Diffusion coefficient of an exclusion process whose hops depend on four neighbours

Each site of an infinite chain is empty (0) or holds a particle (1). Strings of adjacent sites change at these rates:
001000 ⇌ 000100: 5 both ways
001001 ⇌ 000101: 5 both ways
001010 ⇌ 000110: 1 both ways
001011 ⇌ 000111: 1 both ways
011000 ⇌ 010100: 1 both ways
011001 ⇌ 010101: 1 both ways
011011 ⇌ 010111: 3 both ways
101000 ⇌ 100100: 5 both ways
101001 ⇌ 100101: 5 both ways
101010 ⇌ 100110: 1 both ways
101011 ⇌ 100111: 1 both ways
111000 ⇌ 110100: 1 both ways
111001 ⇌ 110101: 1 both ways
111010 ⇌ 110110: 3 both ways
111011 ⇌ 110111: 3 both ways
In equilibrium the sites are independent, and 0, 1 have probabilities 1/4, 3/4. Particles are conserved, so there is no gap: if nothing else is conserved, hydrodynamics predicts that a wave of small wave number k relaxes at the rate Dk². Bound the Green–Kubo coefficient D.

Bounds are rounded outwards (lower ones down, upper ones up). Percentages come from the printed bounds, and the one after “at least” is rounded down.

The density is 3/4, and the particle number's variance per site is χ = 3/16. By the Varadhan–Spohn formula, Dχ is the infimum of ΣPc(d + δG)². The sum is over the forward moves, of probability P, rate c and particle displacement d, and δG is the change in any weighted count G of local patterns. G = 0 gives Dχ ≤ (3/4096)(5) + (9/4096)(5) + (9/4096) + (27/4096) + (9/4096) + (27/4096) + (81/4096)(3) + (9/4096)(5) + (27/4096)(5) + (27/4096) + (81/4096) + (27/4096) + (81/4096) + (81/4096)(3) + (243/4096)(3) = 1743/4096, so D ≤ 581/256.

Upper bounds. Let N count a pattern, with * for any site. Scaling one count optimally removes b²/A, where b = ΣPc·d·δG and A = ΣPc·δG². For G = N(1*11) − N(11*1), the flux Pc, in units of 1/65536, splits by (d, δG) as (1, −1): 1890, (1, 0): 20787, (1, 1): 3996, (1, 2): 1215. The distinct gains from a pattern of up to 5 sites that contains no 0, alone or less its mirror image:
G | b | A | D ≤
N(1*11) | 567/16384 | 0.1599 | 2.230
N(1**11) | 243/65536 | 0.2874 | 2.270
N(1*111) | 243/8192 | 0.2015 | 2.247
N(1*11) − N(11*1) | 567/8192 | 0.1640 | 2.114
N(1**11) − N(11**1) | 243/32768 | 0.1098 | 2.267
N(1*111) − N(111*1) | 243/4096 | 0.1387 | 2.135
Together, N(1*11) − N(11*1) and N(1**11) − N(11**1) have A = [[5373/32768,−4833/131072], [−4833/131072,57591/524288]] and b = (567/8192, 243/32768). The weights −A⁻¹b = (−0.473, −0.226) remove b·A⁻¹b, and give D ≤ 2.086.

Lower bounds. Take other reversible rates a, of either sign, on the same moves, such that forward minus backward rates in a window equal h(window less its last site) − h(window less its first). Then ΣPa·δG = 0 for every G, and Cauchy–Schwarz gives Dχ ≥ (ΣPad)²/Σ(Pa²/c).
With each rule padded to 6 sites, take a = 6 for 001000→000100, 5 for 001001→000101, 1 for 001010→000110, 4 for 001011→000111, 1 for 011000→010100, 3 for 011011→010111, 5 for 101000→100100, 4 for 101001→100101, 3 for 101011→100111, 4 for 111000→110100, 3 for 111001→110101, 3 for 111010→110110, 6 for 111011→110111, and otherwise 0. Then h = 6[**1**] − [**1*1] − 5[**11*] + 4[**111] + [*1**1] + 4[*1*1*] − 4[*1*11] − 5[*11**] + 4[*111*] + [1**1*] − [1*1**] − 4[11*1*] + 4[111**], where brackets test a pattern. So Dχ ≥ (45/64)²/(1485/1024), and D ≥ 20/11.

Optimizing over all patterns, or all such rates, within a window:
sites | independent choices of a | D ≥ | D ≤ | seconds
2 | – | – | 2.270 | <0.01
3 | – | – | 2.270 | <0.01
4 | – | – | 2.114 | <0.01
5 | – | – | 2.086 | 0.01
6 | 3 | 1.8184 | 2.062 | 0.02
7 | – | – | 2.055 | 0.1
8 | 7 | 1.888 | 2.053 | 0.4
10 | 25 | 2.021 | – | 1

So 2.021 ≤ D ≤ 2.053, a width of 1.6% of the upper bound. The uncorrelated estimate G = 0 is too high by at least 10%. With the same rates at other densities (a on 8 sites, G on 7):
density | bound from G = 0 | D ≥ | D ≤
1/4 | 3.270 | 3.054 | 3.100
1/2 | 2.313 | 1.846 | 1.966
9/10 | 2.636 | 2.472 | 2.584
27/28 | 2.862 | 2.805 | 2.854